Certified correlations of the spin-(½, 1) XX chain

Each cell n ∈ ℤ has spins aₙ and bₙ of lengths ½ and 1 (ħ = 1), and

H = Σₙ [aˣₙbˣₙ + aʸₙbʸₙ + bˣₙaˣₙ₊₁ + bʸₙaʸₙ₊₁].

Bound the mean of O = aᶻₙbᶻₙ, averaged over n, in every ground state, and then other correlations.

Bounds, including those on probabilities, are rounded outwards (lower ones down, upper ones up). Widths and probabilities come from the printed bounds.

The spectrum of O runs from −0.5 to 0.5. A matrix-product state of bond dimension χ = 48 has energy at most U = −1.1576 per cell. A ground state of H is a trial state for H + tΣₙO, so if that operator's energy is at least L(t), then t⟨O⟩ ≥ L(t) − U.

For t = 1, that operator is the sum of the translates of

K = aˣ₂bˣ₂ + aʸ₂bʸ₂ + bˣ₁aˣ₂ + bʸ₁aʸ₂ + aᶻ₂bᶻ₂.

The sectors of K begin at −1.394 for total Sᶻ = ±½, −1.207 for ±3/2 and 0.5 for ±5/2. So ⟨O⟩ ≥ (−1.394 + 1.1576)/1 ≥ −0.237.

For t = −1, take

K = aˣ₂bˣ₂ + aʸ₂bʸ₂ + bˣ₁aˣ₂ + bʸ₁aʸ₂ − aᶻ₂bᶻ₂.

The sectors of K begin at −1.1525 for total Sᶻ = ±½, −1 for ±3/2 and −0.5 for ±5/2. So ⟨O⟩ ≤ (−1.153 + 1.1576)/(−1) ≤ −0.004.

Averaged over translations, any state's density matrix on the consecutive sites b₁, a₂, b₂, a₃, b₃, a₄, b₄ (written b₁…b₄) has equal marginals on its first and last five spins. Minimizing the energy over all such matrices, at round values of t picked with hindsight from the optimization below, gives:

t | L(t) | ⟨O⟩
−1 | −1.107 | ≤ −0.050
−0.5 | −1.127 | ≤ −0.061
−0.2 | −1.1523 | ≤ −0.026
0.2 | −1.1992 | ≥ −0.208
0.5 | −1.244 | ≥ −0.173
1 | −1.333 | ≥ −0.176

With t optimized for each side, and shown rounded, the interval closes as follows. Each row rests on separate certificates, which are not printed. Widths are fractions of the operator's spectral range.

best cluster tried of each length, by L(0) | L(0) | best t (lower, upper) | ⟨O⟩ | width | time
b₁a₂b₂ | −1.225 | 1.39, −0.977 | −0.224 to −0.005 | 22% | 0.05 s
a₁…b₂ | −1.225 | 1.39, −0.977 | −0.224 to −0.005 | 22% | 0.07 s
b₁…b₃ | −1.194 | 0.947, −0.79 | −0.187 to −0.045 | 14% | 0.1 s
a₁…b₃ | −1.182 | 0.77, −0.687 | −0.178 to −0.050 | 13% | 0.3 s
b₁…b₄ | −1.174 | 0.63, −0.568 | −0.170 to −0.062 | 11% | 2 s

Without any U, b₁…b₄ allows −0.5 to 0.5; with U = −0.99999 (χ = 1), −0.287 to 0.083; with U = −1.146 (χ = 2), −0.186 to −0.044; with U = −1.1558 (χ = 4), −0.173 to −0.059.

The same method bounds other means. The last two columns, from the density matrix that gives L(0) and from the trial state, are uncertified.

operator | spectral range | proved on b₁…b₄ | width | at L(0) | trial state
aˣₙbˣₙ + aʸₙbʸₙ | 1.414 | −0.643 to −0.515 | 9.1% | −0.587 | −0.579
(bᶻₙ)² | 1 | 0.366 to 0.537 | 17% | 0.449 | 0.459
aᶻₙbᶻₙ | 1 | −0.170 to −0.062 | 11% | −0.117 | −0.115
aᶻₙaᶻₙ₊₁ | 0.5 | −0.030 to 0.030 | 12% | −0.0002 | −0.0001
aˣₙaˣₙ₊₁ + aʸₙaʸₙ₊₁ | 1 | 0.180 to 0.258 | 7.8% | 0.222 | 0.215
bᶻₙbᶻₙ₊₁ | 2 | −0.152 to −0.012 | 7.0% | −0.076 | −0.056
bˣₙbˣₙ₊₁ + bʸₙbʸₙ₊₁ | 2.828 | 0.898 to 1.077 | 6.3% | 1.011 | 0.964
aᶻₙbᶻₙ₊₁ | 1 | −0.055 to 0.042 | 9.7% | −0.007 | −0.005
aˣₙbˣₙ₊₁ + aʸₙbʸₙ₊₁ | 1.414 | −0.514 to −0.339 | 12% | −0.437 | −0.404

These averages over n have consequences. The spins aₙ and bₙ are entangled for at least some n, as −0.515 < −0.5, the limit for separable states. The spin bₙ has z component 0 with mean probability 46.3 to 63.4%. The signs of ⟨aᶻₙaᶻₙ₊₁⟩ and ⟨aᶻₙbᶻₙ₊₁⟩ stay open.